Do the charges −1, −1 and 1 bind at masses 1, 1/2 and 1/2?

In the 3D continuum (ħ = 1), three particles with masses 1, 1/2 and 1/2 and charges −1, −1 and 1 have
H = p₁²/2 + p₂² + p₃² + 1/r₁₂ − 1/r₁₃ − 1/r₂₃.
E is the bottom of the spectrum at zero total momentum, with no exchange symmetry imposed.

Final and intermediate bounds are rounded outwards (lower ones down, upper ones up), with their coefficients rounded in the safe direction. Percentages come from the printed numbers.

1. The threshold. The atom 13 has reduced mass 1/3 and energy −1/6 and the atom 23 has reduced mass 1/4 and energy −1/8, so binding means E < −1/6 ≈ −0.16667.

2. One exponential. Any state's mean energy bounds E from above. Put r₁₂ = x + y, r₁₃ = x + z, r₂₃ = y + z, with volume r₁₂r₁₃r₂₃ dx dy dz. For the weight exp(−αx − βy − γz), let Π = αβγ. In units of 1/Π³, the overlap (the integral of 1) is 2(α + β + γ)(αβ + αγ + βγ) − 4Π, and the integral of 1/r₁₂ is 2α²β² + (α + β + γ)Π. By parts, ψ = e^(−F) has ⟨p²⟩ = ⟨∇²F⟩/2. Between two exponentials with exponents a, b and a′, b′ at a particle, its p² gives (a + b)(a′ + b′) − (ab′ + a′b)(1 − cos θ), with θ the angle there, and the integral of 1 − cos θ₁ is 4α²(β + γ). Take ψ = exp(−13r₁₃/2 − r₂₃/2).
ψ² has (α, β, γ) = (13, 1, 14), Π = 182 and overlap 2·28·209 − 4·182 = 10976. 1/r₁₂ gives 2·13² + 5096 = 5434, 1/r₁₃ gives 2·182² + 5096 = 71344 and 1/r₂₃ gives 2·14² + 5096 = 5488.
Then p₁² gives (13/2)·71344 = 463736, p₂² gives (1/2)·5488 = 2744 and p₃² gives (13/2)·71344 + (1/2)·5488 = 466480. The kinetic energy is (1/2)·463736 + 2744 + 466480 = 701092 and the net attraction is −5434 + 71344 + 5488 = 71398.
Multiplying the exponents by λ gives ⟨H⟩ ≤ 63.875λ² − 6.50491λ. At λ ≈ 0.05092, E ≤ −6.50491²/(4·63.875) ≤ −0.16561. That is 0.63% above −1/6.

3. Two exponentials. Take ψ = φ + χ/2, with φ = exp(−14r₁₃ − r₂₃) and χ = exp(−5r₁₃ − 10r₂₃).
φ² has (α, β, γ) = (28, 2, 30), Π = 1680 and overlap 2·60·956 − 4·1680 = 108000. 1/r₁₂ gives 2·56² + 100800 = 107072, 1/r₁₃ gives 2·840² + 100800 = 1512000 and 1/r₂₃ gives 2·60² + 100800 = 108000.
Then p₁² gives 14·1512000 = 21168000, p₂² gives 108000 and p₃² gives 14·1512000 + 108000 = 21276000. The kinetic energy is (1/2)·21168000 + 108000 + 21276000 = 31968000 and the net attraction is −107072 + 1512000 + 108000 = 1512928.
φχ has (α, β, γ) = (19, 11, 30), Π = 6270 and overlap 2·60·1109 − 4·6270 = 108000. 1/r₁₂ gives 2·209² + 376200 = 463562, 1/r₁₃ gives 2·570² + 376200 = 1026000 and 1/r₂₃ gives 2·330² + 376200 = 594000. The three 1 − cos θ give 59204, 23716 and 108000.
Then p₁² gives 70·108000 = 7560000, p₂² gives 10·108000 = 1080000 and p₃² gives 225·108000 − 145·108000 = 8640000. The kinetic energy is (1/2)·7560000 + 1080000 + 8640000 = 13500000 and the net attraction is −463562 + 1026000 + 594000 = 1156438.
χ² has (α, β, γ) = (10, 20, 30), Π = 6000 and overlap 2·60·1100 − 4·6000 = 108000. 1/r₁₂ gives 2·200² + 360000 = 440000, 1/r₁₃ gives 2·300² + 360000 = 540000 and 1/r₂₃ gives 2·600² + 360000 = 1080000.
Then p₁² gives 5·540000 = 2700000, p₂² gives 10·1080000 = 10800000 and p₃² gives 5·540000 + 10·1080000 = 13500000. The kinetic energy is (1/2)·2700000 + 10800000 + 13500000 = 25650000 and the net attraction is −440000 + 540000 + 1080000 = 1180000.
Relative to φ², the other two have the weights (56/209)³ ≈ 0.01923646 and (1/4)·(7/25)³ = 0.005488. The sums are about 110670.2 for the norm, 32368460 for the kinetic energy and 1541650 for the attraction.
Multiplying the exponents by λ gives ⟨H⟩ ≤ 292.477λ² − 13.9301λ. At λ ≈ 0.02381, E ≤ −13.9301²/(4·292.477) ≤ −0.16586.

Result: E ≤ −1/6, the threshold itself. The trial states reach only −0.16586, so they fail to prove binding. Their failure doesn't prove its absence.

Second case. Three particles with masses 1, 1/2 and 1/2 and charges −1, −1 and 1.05 have
H = p₁²/2 + p₂² + p₃² + 1/r₁₂ − 1.05/r₁₃ − 1.05/r₂₃.

1. The threshold. The atom 13 has reduced mass 1/3 and energy −0.18375 and the atom 23 has reduced mass 1/4 and energy −0.1378125, so binding means E < −0.18375. Far away, particle 2 feels −1/(20r), which guarantees some binding but not how much.

2. One exponential. Take ψ = exp(−13r₁₃/2 − r₂₃/2).
ψ² has (α, β, γ) = (13, 1, 14), Π = 182 and overlap 2·28·209 − 4·182 = 10976. 1/r₁₂ gives 2·13² + 5096 = 5434, 1/r₁₃ gives 2·182² + 5096 = 71344 and 1/r₂₃ gives 2·14² + 5096 = 5488.
Then p₁² gives (13/2)·71344 = 463736, p₂² gives (1/2)·5488 = 2744 and p₃² gives (13/2)·71344 + (1/2)·5488 = 466480. The kinetic energy is (1/2)·463736 + 2744 + 466480 = 701092 and the net attraction is −5434 + 1.05·71344 + 1.05·5488 = 75239.6.
Multiplying the exponents by λ gives ⟨H⟩ ≤ 63.875λ² − 6.85491λ. At λ ≈ 0.05366, E ≤ −6.85491²/(4·63.875) ≤ −0.18391. That is 0.087% below −0.18375.

3. Two exponentials. Take ψ = φ + 0.9χ, with φ = exp(−r₁₂ − 15r₁₃ − r₂₃) and χ = exp(3r₁₂ − 11r₁₃ − 13r₂₃).
φ² has (α, β, γ) = (32, 4, 32), Π = 4096 and overlap 2·68·1280 − 4·4096 = 157696. 1/r₁₂ gives 2·128² + 278528 = 311296, 1/r₁₃ gives 2·1024² + 278528 = 2375680 and 1/r₂₃ gives 2·128² + 278528 = 311296.
Then p₁² gives 311296 + 15·2375680 = 35946496, p₂² gives 311296 + 311296 = 622592 and p₃² gives 15·2375680 + 311296 = 35946496. The kinetic energy is (1/2)·35946496 + 622592 + 35946496 = 54542336 and the net attraction is −311296 + 1.05·2375680 + 1.05·311296 = 2510028.8.
φχ has (α, β, γ) = (24, 12, 40), Π = 11520 and overlap 2·76·1728 − 4·11520 = 216576. 1/r₁₂ gives 2·288² + 875520 = 1041408, 1/r₁₃ gives 2·960² + 875520 = 2718720 and 1/r₂₃ gives 2·480² + 875520 = 1336320. The three 1 − cos θ give 119808, 36864 and 230400.
Then p₁² gives 128·216576 + 34·119808 = 31795200, p₂² gives 20·216576 − 10·36864 = 3962880 and p₃² gives 384·216576 − 206·230400 = 35702784. The kinetic energy is (1/2)·31795200 + 3962880 + 35702784 = 55563264 and the net attraction is −1041408 + 1.05·2718720 + 1.05·1336320 = 3216384.
χ² has (α, β, γ) = (16, 20, 48), Π = 15360 and overlap 2·84·2048 − 4·15360 = 282624. 1/r₁₂ gives 2·320² + 1290240 = 1495040, 1/r₁₃ gives 2·768² + 1290240 = 2469888 and 1/r₂₃ gives 2·960² + 1290240 = 3133440.
Then p₁² gives −3·1495040 + 11·2469888 = 22683648, p₂² gives −3·1495040 + 13·3133440 = 36249600 and p₃² gives 11·2469888 + 13·3133440 = 67903488. The kinetic energy is (1/2)·22683648 + 36249600 + 67903488 = 115494912 and the net attraction is −1495040 + 1.05·2469888 + 1.05·3133440 = 4388454.4.
Relative to φ², the other two have the weights 1.8·(16/45)³ ≈ 0.08090864 and 0.81·(4/15)³ = 0.01536. The sums are about 179560 for the norm, 60811900 for the kinetic energy and 2837670 for the attraction.
Multiplying the exponents by λ gives ⟨H⟩ ≤ 338.672λ² − 15.8034λ. At λ ≈ 0.02333, E ≤ −15.8034²/(4·338.672) ≤ −0.18435.

Result: E ≤ −0.18435. The system is bound by at least 0.18435 − 0.18375 = 0.0006, or about 0.33% of the atom's binding energy. A large basis gives −0.18539 (uncertified), so the proof finds about 37% of the binding.
Step 3's state has ⟨1/r₁₂⟩ ≤ 0.0544, ⟨1/r₁₃⟩ ≈ 0.342 and ⟨1/r₂₃⟩ ≈ 0.0607. So it stays below −0.18375 while the coefficient of 1/r₁₂ is under 1 + 0.0006/0.0544 ≥ 1.011.